Ising model on the three-layer bcc(100) film, with J₁, J₂′ and h

The infinite three-layer bcc(100) film consists of the integer points (x, y, z) with x ≡ y ≡ z mod 2 and z = 0, 2 (type A) or 1 (type B), with metric R² = x² + y² + z². Each site has a spin σ = ±1, and H = Σ J σᵢσⱼ − Σ h σᵢ, counting each pair once, with couplings labelled by symmetry class.

class | R² | example | pairs per site
1 | 3 | (0,0,0) to (1,1,1), A–B | 8/3
2′ | 4 | (−1,1,1) to (1,1,1), B–B | 2/3

Bound the ground-state energy per site, E₀, for (J₁, J₂′, h) = (−3, 1, 1), (3, 1, 1) and (2, 2, 11).

With spatial averages M = ⟨σ⟩ and C = ⟨σᵢσⱼ⟩, the energy per site is E = (8/3)J₁C₁ + (2/3)J₂′C₂′ − (2/3)hM_A − (1/3)hM_B. An inequality that holds in every state of a small cluster can be averaged over all the cluster's symmetry images. That makes it a linear constraint on these moments in any configuration, periodic or not. Below, a, b, c, … are the values on a cluster's sites, in order, and brackets give the classes of their pairs. Each step adds a constraint that the last optimum violates, and minimizes E again. The steps were picked from a wider search, with the final certificate known.

For (−3, 1, 1), E = −(2/3)M_A − (1/3)M_B − 8C₁ + (2/3)C₂′. Term by term, E ≥ −29/3 at the moments (M_A, M_B, C₁, C₂′) = (1, 1, 1, −1).
On the pair a (−1,1,1), b (1,1,1) [types BB; in class 2′], L₁ = ⟨(1−a)(1−b)⟩ = 1 − 2M_B + C₂′ ≥ 0. It was −2 at the last optimum; now linear programming gives E ≥ −28/3 at (1, 0, 1, −1).
On (0,0,0), (1,1,1) [types AB; in class 1], L₂ = ⟨(1−a)(1+b)⟩ = 1 − M_A + M_B − C₁ ≥ 0. It was −1; now E ≥ −26/3 at (0, 0, 1, −1).
On the triangle a (0,0,0), b (−1,1,1), c (1,1,1) [types ABB; ab, ac in class 1; bc in 2′], ⟨(b+c−a)²⟩ = 3 − 4C₁ + 2C₂′ ≥ 1, as the sum is odd, so L₃ = 1 − 2C₁ + C₂′ ≥ 0. It was −2; now E ≥ −25/3 at (1, 1, 1, 1).
The certificate is E + 25/3 = (1/6)L₁ + (1/2)L₃ + (2/3)(1 − M_A) + 7(1 − C₁), in which no term is negative. From above, a search of periodic cells suggests σ = +1 everywhere. Per cell 0 of 8 and 0 of 2 pairs are antiparallel, which matches the optimum, so E₀ = −25/3.
Relative to the ordering energy (a uniformly random configuration’s energy minus this one’s), 25/3, the gap went 16%, 12%, 4.0%, 0, and dropping one constraint reopens it to 4.0% (L₃). Dropping just L₁ costs nothing. For general couplings the multipliers are h/6 on L₁, (4J₂′ − h)/6 on L₃, 2h/3 on (1 − M_A) and (h − 8J₁ − 4J₂′)/3 on (1 − C₁). Varying h alone, the proof holds for 0 ≤ h ≤ 4.

For (3, 1, 1), E = −(2/3)M_A − (1/3)M_B + 8C₁ + (2/3)C₂′. With L₁ to L₃, E ≥ −28/3 at (1, 0, −1, −1).
On the sites of L₂, L₄ = ⟨(1−a)(1−b)⟩ = 1 − M_A − M_B + C₁ ≥ 0. It was −1; now E ≥ −9 at (1, −1, −1, −1).
On the sites of L₁, L₅ = ⟨(1+a)(1+b)⟩ = 1 + 2M_B + C₂′ ≥ 0. It was −2; now E ≥ −26/3 at (0, 0, −1, −1).
On the sites of L₃, (a+b+c)² ≥ 1 gives L₆ = 1 + 2C₁ + C₂′ ≥ 0. It was −2; now E ≥ −23/3 at (1, −1, −1, 1).
The certificate is E + 23/3 = (1/3)L₄ + (2/3)L₆ + (1/3)(1 − M_A) + (19/3)(1 + C₁). Take σ = +1 on type A and σ = −1 on type B. Per cell 8 of 8 and 0 of 2 pairs are antiparallel, which matches the optimum, so E₀ = −23/3.
Relative to the ordering energy, 23/3, the gap went 22%, 17%, 13%, 0, and dropping one constraint reopens it to 8.7% (L₄) or 13% (L₆). As M_B = −1 − L₄ + (1 − M_A) + (1 + C₁), and M_B ≥ −1 always, any configuration within ε of E₀ has −1 ≤ M_B ≤ −1 + 3ε.

For (2, 2, 11), E = −(22/3)M_A − (11/3)M_B + (16/3)C₁ + (4/3)C₂′. With L₁ to L₆, E ≥ −26/3 at (1, 0, 0, −1).
The certificate is E + 26/3 = (16/3)L₄ + (5/6)L₅ + 2(1 − M_A) + (1/2)(1 + C₂′). Take σ = −1 only where x + y + z ≡ 1 mod 4 (6-site cell). Per cell 8 of 16 and 4 of 4 pairs are antiparallel, which matches the optimum, so E₀ = −26/3.
Relative to the ordering energy, 26/3, dropping one constraint reopens the gap to 73% (L₄). Dropping just L₅ costs nothing. The simpler choice of σ = +1 on type A and σ = −1 on type B has moments (1, −1, −1, 1), so the certificate's nonzero term is 1 + C₂′ = 2, and it lies (1/2)·2 = 1 above the lower bound.

The searches whose results were kept took 0.4 s.